Sums of squares for the gap of a spin-2 chain with a deformed double valence bond

On an infinite chain with the spin-2 states |2⟩, |1⟩, |0⟩, |−1⟩, |−2⟩, Ω has amplitudes ⋯A(s₁)A(s₂)⋯, where
A(2) = [[0,0,3], [0,0,0], [0,0,0]]
A(1) = [[0,3,0], [0,0,−3], [0,0,0]]
A(0) = [[1,0,0], [0,−2,0], [0,0,1]]
A(−1) = [[0,0,0], [−1,0,0], [0,1,0]]
A(−2) = [[0,0,0], [0,0,0], [1,0,0]]
In H = Σhᵢ, each h projects 2 adjacent sites on the kernel of their density matrix in Ω. Bound the bulk gap Δ.

All bounds are rounded outwards (lower ones down, upper ones up). The percentage after “at least” comes from the printed bounds, and is rounded down.

The entries of A(s₁)A(s₂) give the 2-site states that occur in Ω:
(1,1): 3|2,−2⟩ − 3|1,−1⟩ + |0,0⟩
(1,2): 3|2,−1⟩ − 6|1,0⟩ + 3|0,1⟩
(1,3): 3|2,0⟩ − 9|1,1⟩ + 3|0,2⟩
(2,1): −3|1,−2⟩ + 2|0,−1⟩ − |−1,0⟩
(2,2): −3|1,−1⟩ + 4|0,0⟩ − 3|−1,1⟩
(2,3): −3|1,0⟩ + 6|0,1⟩ − 3|−1,2⟩
(3,1): |0,−2⟩ − |−1,−1⟩ + |−2,0⟩
(3,2): |0,−1⟩ − 2|−1,0⟩ + 3|−2,1⟩
(3,3): |0,0⟩ − 3|−1,1⟩ + 3|−2,2⟩
They span 9 of 25 dimensions. Products of length 2 span all 3×3 matrices and 3 sites have exactly 9 zero-energy states. So on any longer stretch those differ only by their end indices, and Ω is the infinite chain's only one. The range of h, split into the parts P that it does not mix, is the orthogonal complement, spanned by these orthogonal vectors (squared norms in brackets):
P₁: φ₁ = |2,2⟩ (1); φ₂ = |2,1⟩ (1); φ₃ = |1,2⟩ (1); φ₄ = |−1,−2⟩ (1); φ₅ = |−2,−1⟩ (1); φ₆ = |−2,−2⟩ (1)
P₂: φ₇ = |2,0⟩ − |0,2⟩ (2); φ₈ = 3|2,0⟩ + 2|1,1⟩ + 3|0,2⟩ (22)
P₃: φ₉ = |2,−1⟩ + |1,0⟩ + |0,1⟩ + |−1,2⟩ (4); φ₁₀ = 3|2,−1⟩ + |1,0⟩ − |0,1⟩ − 3|−1,2⟩ (20)
P₄: φ₁₁ = |2,−2⟩ + |1,−1⟩ − |−1,1⟩ − |−2,2⟩ (4); φ₁₂ = |2,−2⟩ + 2|1,−1⟩ + 3|0,0⟩ + 2|−1,1⟩ + |−2,2⟩ (19)
P₅: φ₁₃ = |1,−2⟩ + |0,−1⟩ − |−1,0⟩ − |−2,1⟩ (4); φ₁₄ = |1,−2⟩ + 3|0,−1⟩ + 3|−1,0⟩ + |−2,1⟩ (20)
P₆: φ₁₅ = |0,−2⟩ + |−1,−1⟩ (2); φ₁₆ = |0,−2⟩ − |−1,−1⟩ − 2|−2,0⟩ (6)

The transfer map E(X) = ΣA(s)XA(s)ᵀ is [[1,9,9], [1,4,9], [1,1,1]] on X₁₁,X₂₂,X₃₃, [[−2,−9], [−1,−2]] on X₁₂,X₂₃ (likewise transposed) and 1 on X₁₃ (likewise transposed). From (x + 5)²(x − 1)⁴(x³ − 6x² − 18x − 40) = 0 its top eigenvalue is λ = 8.625, with left eigenvector L = diag(1, 2.956, 4.669) and right R = diag(1, 0.6330, 0.2142). The next in modulus is −5, so the correlation length is 1.83.

Upper bound. Superpose, with phases zˣ = e^(ikx), the states in which site x has B in place of A, where B(2) = 3e₂₃, B(1) = e₁₁ + 3e₂₂ − 2e₃₃, B(0) = −e₃₂, B(−1) = 0, B(−2) = 0 in matrix units eᵢⱼ. A term of H feels only the copies with B under it, and each φ with N ≠ 0 contributes (from unrounded λ, L and R, here and below):
φ | N = ⟨φ|BA + zAB⟩ | tr(N†LNR)/‖φ‖²
φ₂ | −6ze₁₃ | 7.710252
φ₃ | (3+9z)e₁₃ | 19.27563 + 11.56538 cos k
φ₇ | −3ze₁₂ + (3+6z)e₂₃ | 17.09156 + 11.39437 cos k
φ₈ | (6+9z)e₁₂ + (−9−6z)e₂₃ | 6.733039 + 6.215113 cos k
φ₉ | (1+z)e₁₁ + (−3−3z)e₂₂ + (1+z)e₃₃ | 9.419424 + 9.419424 cos k
φ₁₀ | (1−z)e₁₁ + (3+9z)e₂₂ + (−5−7z)e₃₃ | 12.21942 + 8.451654 cos k
φ₁₁ | ze₂₁ + (−2−3z)e₃₂ | 10.34475 + 8.866927 cos k
φ₁₂ | (−3−2z)e₂₁ + (2+3z)e₃₂ | 4.044563 + 3.733443 cos k
φ₁₃ | (−1−z)e₃₁ | 2.334554 + 2.334554 cos k
φ₁₄ | (1+z)e₃₁ | 0.4669108 + 0.4669108 cos k
The sum 89.6401 + 62.4478 cos k, over λ²tr(LR) = 287.948, is the energy per site: 0.0944348 at k = π. Copies 0,1,2,3 sites apart overlap by 0.913, −0.198, 0.114, −0.0662, and the Fourier sum of all overlaps is the squared norm per site, 1.85166. So Δ ≤ 0.0511. The single mode Σₓe^(ikx)(Oₓ − ⟨O⟩)Ω with O = |1⟩⟨0| and k = π gives 0.234. Optimizing B on 1, 2, 3 sites (36, 180, 900 parameters, 8 s) gives Δ ≤ 0.0485, 0.0383, 0.0371 at k = π.

Lower bounds. Let εₘ be the least nonzero level of m consecutive terms with open ends. Terms more than 1 apart commute, so their products are ≥ 0, and ‖h‖ ≤ 1. Squaring the block and adding its translates, as Knabe did, then gives Δ ≥ (mεₘ − 1)/(m − 1), which no length below makes positive. More flexibly, a semidefinite program makes Σᵢⱼhᵢhⱼ/(m − |i − j|) − γΣhᵢ/m + Y⊗1 − 1⊗Y ≥ 0 on the block, where Y acts on the excited states of m − 1 terms, within each class of strings that they connect. Over all translates Y cancels and only distant products are missing, so H² ≥ γH and Δ ≥ γ.
m | largest matrix | εₘ ≥ | unknowns in Y | γ | seconds
2 | 19 | 0.0862 | 21 | fails (≈ −0.80) | 0.06
3 | 85 | 0.0717 | 768 | fails (≈ −0.044) | 0.9
4 | 381 | 0.0560 | – | not run | 0.5

So Δ ≤ 0.0371, and none of these lower bounds is positive. The level ε₄ exceeds Δ by at least 50%. A ring of 6 sites has gap 0.0328 (uncertified).